The magnetization curve of a spin-(½, ½, 1) Heisenberg strip with three sites, one triangle and three squares per cell

Each cell n ∈ ℤ has spins aₙ, bₙ and cₙ of lengths ½, ½ and 1 (ħ = 1), and

H = H₀ − h Sᶻ_total, with H₀ = Σₙ [1.5 (aₙ·bₙ + aₙ·cₙ + aₙ·bₙ₊₁ + bₙ·cₙ + cₙ·aₙ₊₂) + cₙ·aₙ₊₁].

Bound M, the ground state's Sᶻ per cell, for h ≥ 0.

Bounds on energies, M and h are rounded outwards (lower ones down, upper ones up). Widths come from the printed bounds.

Let e(h) be the ground-state energy per cell. At h = 4.8, the translates of

K = 1.3 a₂·b₂ + 0.2 a₃·b₃ + 1.5 a₂·c₂ + 1.5 a₂·b₃ + 1.5 b₂·c₂ + c₁·a₂ + 1.5 c₁·a₃ − 2.8 aᶻ₂ − 2 aᶻ₃ − 1.6 bᶻ₂ − 3.2 bᶻ₃ − 2.8 cᶻ₁ − 2 cᶻ₂

add up to H. The lowest sectors of K begin at −7.850 for total Sᶻ = 1 (30 states), −8.0333 for 2 (17), −8.009 for 3 (6) and −6.1 for 4 (1). So e(4.8) ≥ −8.034.

Below, L ≤ e comes in the same way from clusters of up to ten spins, with optimized weights. These are separate certificates, which are not printed, and L(4.8) = −7.566 improves on the bound from K. A matrix-product state with ⟨H₀⟩ ≤ ε and magnetization m (both rounded safely) gives e ≤ U = ε − hm, rounded up. Reversing all spins shows that M ≥ 0 for h > 0. A ground state at h is a trial state at h′, so (h′ − h)M ≤ U(h) − L(h′), and the best h′ on each side gives the last column. A cluster certificate proves M = 2 for h > 7.398.

h | ε | m | U | L | proved M
0 | −3.4602 | 0 | −3.4602 | −3.771 | within ±0.54
0.6 | −3.3075 | 0.3333 | −3.5074 | −3.868 | 0 to 0.92
1.2 | −2.7127 | 1 | −3.9127 | −4.1 | 0.11 to 1.02
1.8 | −2.7127 | 1 | −4.5127 | −4.602 | 0.68 to 1.02
2.4 | −2.7127 | 1 | −5.1127 | −5.189 | 0.85 to 1.03
3 | −2.7127 | 1 | −5.7127 | −5.785 | 0.92 to 1.03
3.6 | −2.7127 | 1 | −6.3127 | −6.383 | 0.950 to 1.045
4.2 | −2.7127 | 1 | −6.9127 | −6.981 | 0.96 to 1.09
4.8 | −2.7127 | 1 | −7.5127 | −7.566 | 0.97 to 1.27
5.4 | −1.5164 | 1.236 | −8.1908 | −8.271 | 1.04 to 1.44
6 | −0.4675 | 1.4198 | −8.9863 | −9.049 | 1.19 to 1.59
6.6 | 0.7533 | 1.6136 | −9.8964 | −9.937 | 1.41 to 1.77
7.2 | 2.1821 | 1.8202 | −10.9233 | −10.953 | 1.64 to 1.97
7.8 | 3.5 | 2 | −12.1 | −12.1 | 2

The trial states stay at m ≈ 1 (1/2 of saturation) from h = 1.2 to 4.8, but with U − L up to 0.1873 there, M is held only loosely. The trial state at h = 1.2 has, averaged over n, ⟨aᶻₙ⟩ = −0.365, ⟨bᶻₙ⟩ = 0.453, ⟨cᶻₙ⟩ = 0.912, ⟨aₙ·bₙ⟩ = −0.303, ⟨aₙ·cₙ⟩ = −0.583, ⟨aₙ·bₙ₊₁⟩ = −0.352, ⟨bₙ·cₙ⟩ = 0.431, ⟨cₙ·aₙ₊₁⟩ = −0.548 and ⟨cₙ·aₙ₊₂⟩ = −0.635.

At h = 3, the rows 1.8 and 4.8 give (−4.602 + 5.7127)/1.2 ≤ M ≤ (−5.7127 + 7.566)/1.8. That interval depends on the cluster (a run of sites in the order a₁, b₁, c₁, a₂, …) as follows. The row c₁…b₃ beats the −8.034 of K on the same cluster, because K has simple weights in place of the optimal ones.

best of up to three clusters of each length, by the sum of both L | L(1.8) | L(4.8) | M(3) | width, as a part of saturation | time
c₁…b₃ | −5.215 | −8.031 | 0.41 to 1.29 | 44% | 0.1 s
a₁…a₃ | −4.947 | −7.624 | 0.63 to 1.07 | 22% | 0.3 s
c₁…a₄ | −4.827 | −7.605 | 0.73 to 1.06 | 17% | 1 s
c₁…b₄ | −4.604 | −7.588 | 0.92 to 1.05 | 6.5% | 2 s
first table (up to 10 spins) | −4.602 | −7.566 | 0.92 to 1.03 | 5.5% | 4 s

The rounded table can't prove an exactly flat plateau, but it limits how wide one can be. A state of magnetization M has ⟨H₀⟩ ≥ L + hM for every row of the first table. To be a ground state it must lie at or below every trial energy, which is possible only between the fields listed here for chosen values of M.

M | ⟨H₀⟩ ≥ | lowest h | highest h
0 | −3.771 | 0 | (−2.7127 + 3.771)/1 ≤ 1.06
1 | −2.766 | (−2.766 + 3.3075)/(1 − 0.3333) ≥ 0.81 | (−1.5164 + 2.766)/(1.236 − 1) ≤ 5.30